The third heavy-hole miniband of a Ge/SiGe superlattice with four layers in 11 nm

At zero in-plane momentum, a heavy hole's envelope u(z) has H = −(d/dz) p (d/dz) + V, with p = (38.1/m) meV nm² for a relative mass m. These model layers repeat without end:

layer | material | d (nm) | V (meV) | m
1 | Si0.3Ge0.7 | 2 | 210 | 0.22
2 | Ge | 3.5 | 0 | 0.2
3 | Si0.3Ge0.7 | 0.5 | 210 | 0.22
4 | Ge | 5 | 0 | 0.2

Enclose miniband 3 for all Bloch vectors, in meV.

All bounds are rounded outwards (lower ones down, upper ones up). Widths, gaps and percentages come from the printed bounds.

A free (Neumann) cut lets u jump, so it can only lower the levels. A hard (Dirichlet) one forces u = 0, and can only raise them. Neither leaves any dependence on the Bloch vector. Cutting all four interfaces leaves boxes with levels V + p(jπ/d)², from j = 0 if free and j = 1 if hard. Here p ≈ 173.18, 190.5, 173.18, 190.5 and pπ²/d² ≈ 427.3, 153.5, 6837, 75.21. Rounded outwards, the free levels start 0, 0, 75, 153 and the hard ones 76, 154, 301, 614.

Cutting through the middles of layers 1 and 3 leaves two wells.

between layers | lowest free levels ≥ | lowest hard levels ≤
1 and 3 | 35.0, 175.7 | 89.9, 355.9
3 and 1 | 22.9, 111.5, 268.3 | 51.0, 203.3, 453.9

Sorted, these put miniband 3 in [111.5, 203.3] and miniband 4 above 175.7, which doesn't separate them.

Each level is certified by a count. A layer's solution with end values u and w gives ⟨H − E⟩ = a(u² + w²) − 2buw, where q = √(|E − V|/p), a = pq cot qd and b = pq/sin qd (hyperbolic if E < V). Adding these forms gives an exact Schur complement, a cyclic matrix in which neighbouring interfaces couple by −b (the last by +b if u is antiperiodic). So the levels below E number Σ ⌊qd/π⌋, over layers with E > V, plus that matrix's negative pivots (Wittrick–Williams).

By Floquet theory the bottom of miniband 3 is the third periodic level. At E = 133.2, with p and q unrounded in the later columns:

layer | E − V | q | qd | a | b
1 | −76.8 | 0.6659 | 1.332 | 132.6051 | 65.4504
2 | 133.2 | 0.8362 | 2.927 | −729.6963 | 746.8811
3 | −76.8 | 0.6659 | 0.333 | 359.0700 | 340.0455
4 | 133.2 | 0.8362 | 4.181 | 93.6420 | −184.7794

From the interface before layer 1, the diagonal is 226.2471, −597.0912, −370.6263, 452.7120 and the corner entry 184.7794. These rounded entries have pivots 226, −616, 535, 0.016, of the same signs as the exact ones, so the count is 1 + 1 = 2 and the bottom is above 133.2.

The top of miniband 3 is the third antiperiodic level. At E = 160.1:

layer | E − V | q | qd | a | b
1 | −49.9 | 0.5368 | 1.074 | 117.55 | 71.95
2 | 160.1 | 0.9167 | 3.209 | 2602.19 | −2608.05
3 | −49.9 | 0.5368 | 0.268 | 354.64 | 342.24
4 | 160.1 | 0.9167 | 4.584 | 22.60 | −176.10

From the interface before layer 1, the diagonal is 140.15, 2719.74, 2956.83, 377.24 and the corner entry −176.10. These rounded entries have pivots 140, 2683, 421, −0.59, of the same signs as the exact ones, so the count is 2 + 1 = 3 and the top is below 160.1.

Bisecting on the same count gives the levels for each choice of cut:

cut at | bottom ≥ | top ≤ | excess over the last row's width | time
every interface | 75 | 301 | 742% | –
every barrier | 111.5 | 203.3 | 242% | 0.2 s
middle of layer 1 only | 132.5 | 161.0 | 6.2% | 58 ms on average
middle of layer 2 only | 69 | 212 | 433% | –
middle of layer 3 only | 119.9 | 182.7 | 134% | –
middle of layer 4 only | 74.9 | 160.1 | 218% | –
no cut | 133.20 | 160.03 | – | 42 ms

The free cut in layer 3 loses about 13 at the bottom. Adding γu² just after it and subtracting γu² just before it changes nothing in the uncut crystal, but makes the bound 129.36 at γ = 48, 133.20 at γ = 97 and 120.60 at γ = 190 meV nm. These γ are chosen from the uncut crystal's edge state, as about half, once and twice its p(du/dz)/u ≈ 96.7 there.

With no cut, the bottom is also at most 133.21 and the top at least 160.02, so the width lies in [26.81, 26.83]. Miniband 2 ends in [69.78, 69.79], so the gap below lies in [63.41, 63.43]. Miniband 4 starts in [217.96, 217.97], so the gap above lies in [57.93, 57.95].